Casimir bounds for Cu₈Ni₆ as a 14-site fragment of the honeycomb lattice

Sites 1, 3, 4, 9, 12, 13 are Ni²⁺ (s = 1); sites 2, 5, 6, 7, 8, 10, 11, 14 are Cu²⁺ (s = 1/2). H = Σ J Sᵢ·Sⱼ over 13 bonds (model values, cm⁻¹):
J = 60 on 1–2, 3–6, 4–5, 9–10, 11–12, 13–14
J = −20 on 5–7, 6–8, 7–8, 7–10, 8–11
J = −8 on 1–3, 12–13
Bound E₀, the lowest of its 186,624 energies, by splitting H into solvable pieces.

Bounds are rounded outwards (lower ones down, upper ones up). Gaps, the slack and its shares come from the printed numbers.

If H is a sum of pieces, E₀ is at least the sum of their lowest eigenvalues. S(A) sums the spins on the sites A, so S(A)² = Σ s(s+1) + 2Σ Sᵢ·Sⱼ. Two such spins of sizes a and b, coupled to c (written a ⊗ b → c), have S(A)·S(B) = [c(c+1) − a(a+1) − b(b+1)]/2. Images are under the 4 symmetries generated by (4 9)(5 10) and (1 13)(2 14)(3 12)(6 11).

Minimizing each bond, E₀ ≥ −6×60×(1/2)×(1 + 1) − 2×8×1×1 − 5×20×(1/2)×(1/2) = −401. Stars such as S₇·S(5,8,10) gain nothing.

Any state's mean energy bounds E₀ from above. A collinear state with 2, 5, 6, 7, 8, 10, 11, 14 down satisfies every bond and gives −6×30 − 2×8 − 5×5 = −221. In a coupled state Sᵢ acts as gᵢS(A) (projection theorem), with g = 1 at first. Joining A to B adds the energy K times the product S(A)·S(B), where K = Σ J gᵢgⱼ over the bonds between them:
  S₁₁ with S₁₂, 1/2 ⊗ 1 → 1/2: product (0.75 − 0.75 − 2)/2 = −1, K = 60, energy −60; g scales by (0.75 − 1)/0.75 = −1/3 and 4/3.
  S₄ with S₅, 1 ⊗ 1/2 → 1/2: product (0.75 − 2 − 0.75)/2 = −1, K = 60, energy −60; g scales by (2 − 1)/0.75 = 4/3 and −1/3.
  S₃ with S₆, 1 ⊗ 1/2 → 1/2: product (0.75 − 2 − 0.75)/2 = −1, K = 60, energy −60; g scales by (2 − 1)/0.75 = 4/3 and −1/3.
  S₁₃ with S₁₄, 1 ⊗ 1/2 → 1/2: product (0.75 − 2 − 0.75)/2 = −1, K = 60, energy −60; g scales by (2 − 1)/0.75 = 4/3 and −1/3.
  S(4,5) with S(11,12), 1/2 ⊗ 1/2 → 1: product (2 − 0.75 − 0.75)/2 = 0.25, K = 0, energy 0; g scales by 1/2 and 1/2.
  S₉ with S₁₀, 1 ⊗ 1/2 → 1/2: product (0.75 − 2 − 0.75)/2 = −1, K = 60, energy −60; g scales by (2 − 1)/0.75 = 4/3 and −1/3.
  S(9,10) with S(13,14), 1/2 ⊗ 1/2 → 1: product (2 − 0.75 − 0.75)/2 = 0.25, K = 0, energy 0; g scales by 1/2 and 1/2.
  S(4,5,11,12) with S(9,10,13,14), 1 ⊗ 1 → 2: product (6 − 2 − 2)/2 = 1, K = −8×(2/3)×(2/3) = −32/9, energy −32/9; g scales by 1/2 and 1/2.
  S(4,5,9…14) with S₇, 2 ⊗ 1/2 → 3/2: product (3.75 − 6 − 0.75)/2 = −1.5, K = −2×20×(−1/12) = 10/3, energy −5; g scales by (6 − 1.5)/3.75 = 6/5 and −1/5.
  S(3,6) with S(4,5,7,9…14), 1/2 ⊗ 3/2 → 2: product (6 − 0.75 − 3.75)/2 = 0.75, K = 0, energy 0; g scales by (0.75 + 0.75)/6 = 1/4 and 3/4.
  S₁ with S₂, 1 ⊗ 1/2 → 1/2: product (0.75 − 2 − 0.75)/2 = −1, K = 60, energy −60; g scales by (2 − 1)/0.75 = 4/3 and −1/3.
  S(3…7,9…14) with S₈, 2 ⊗ 1/2 → 3/2: product (3.75 − 6 − 0.75)/2 = −1.5, K = −20×(−1/12) − 20×(−3/20) − 20×(−3/40) = 37/6, energy −9.25; g scales by (6 − 1.5)/3.75 = 6/5 and −1/5.
  S(1,2) with S(3…14), 1/2 ⊗ 3/2 → 2: product (6 − 0.75 − 3.75)/2 = 0.75, K = −8×(2/5)×(4/3) = −64/15, energy −3.2.
So E₀ ≤ −6×60 − 32/9 − 5 − 9.25 − 3.2 < −381.00, with S = 2.

method | certified E₀ | relative gap to −385.15
13 bonds | ≥ −401.00 | 4.1%
+ 16 stars | ≥ −401.00 | 4.1%
+ mixtures of S(A)², S(B)², S(A)·S(B) on pairs, ≤ 6 connected sites, stars or bicliques (0.1 s) | ≥ −401.00 | 4.1%
SDP, ⟨O†O⟩ ≥ 0 for O linear in the spins (41 moments, <0.1 s) | ≥ −547.91 | 42%
SDP, O quadratic (1185 moments, 2 s) | ≥ −385.46 | 0.080%
collinear | ≤ −221.00 | 43%
coupled | ≤ −381.00 | 1.1%
matrix-product state (44 multiplets kept, S = 2, 1 s) | ≤ −385.15 | 0

Uncertified ⟨Sᵢ·Sⱼ⟩, averaged over images, in the matrix-product state (coupled state in brackets): −0.996 (−1.000) on 1–2, 0.581 (0.422) on 1–3, −0.990 (−1.000) on 3–6, −0.997 (−1.000) on 4–5, 0.174 (0.125) on 5–7, 0.167 (0.119) on 6–8, 0.218 (0.225) on 7–8. The last split's slack, −385.15 + 401 = 15.85, divides among its pieces by how far their means in that state (from unrounded correlations) exceed their minima:
piece | mean | minimum | share with images
−8 S₁·S₃ | −4.65 | −8 | 42%
−20 S₆·S₈ | −3.33 | −5 | 21%
−20 S₅·S₇ | −3.47 | −5 | 19%
60 S₃·S₆ | −59.38 | −60 | 8%
−20 S₇·S₈ | −4.36 | −5 | 4%
60 S₁·S₂ | −59.77 | −60 | 3%
60 S₄·S₅ | −59.80 | −60 | 3%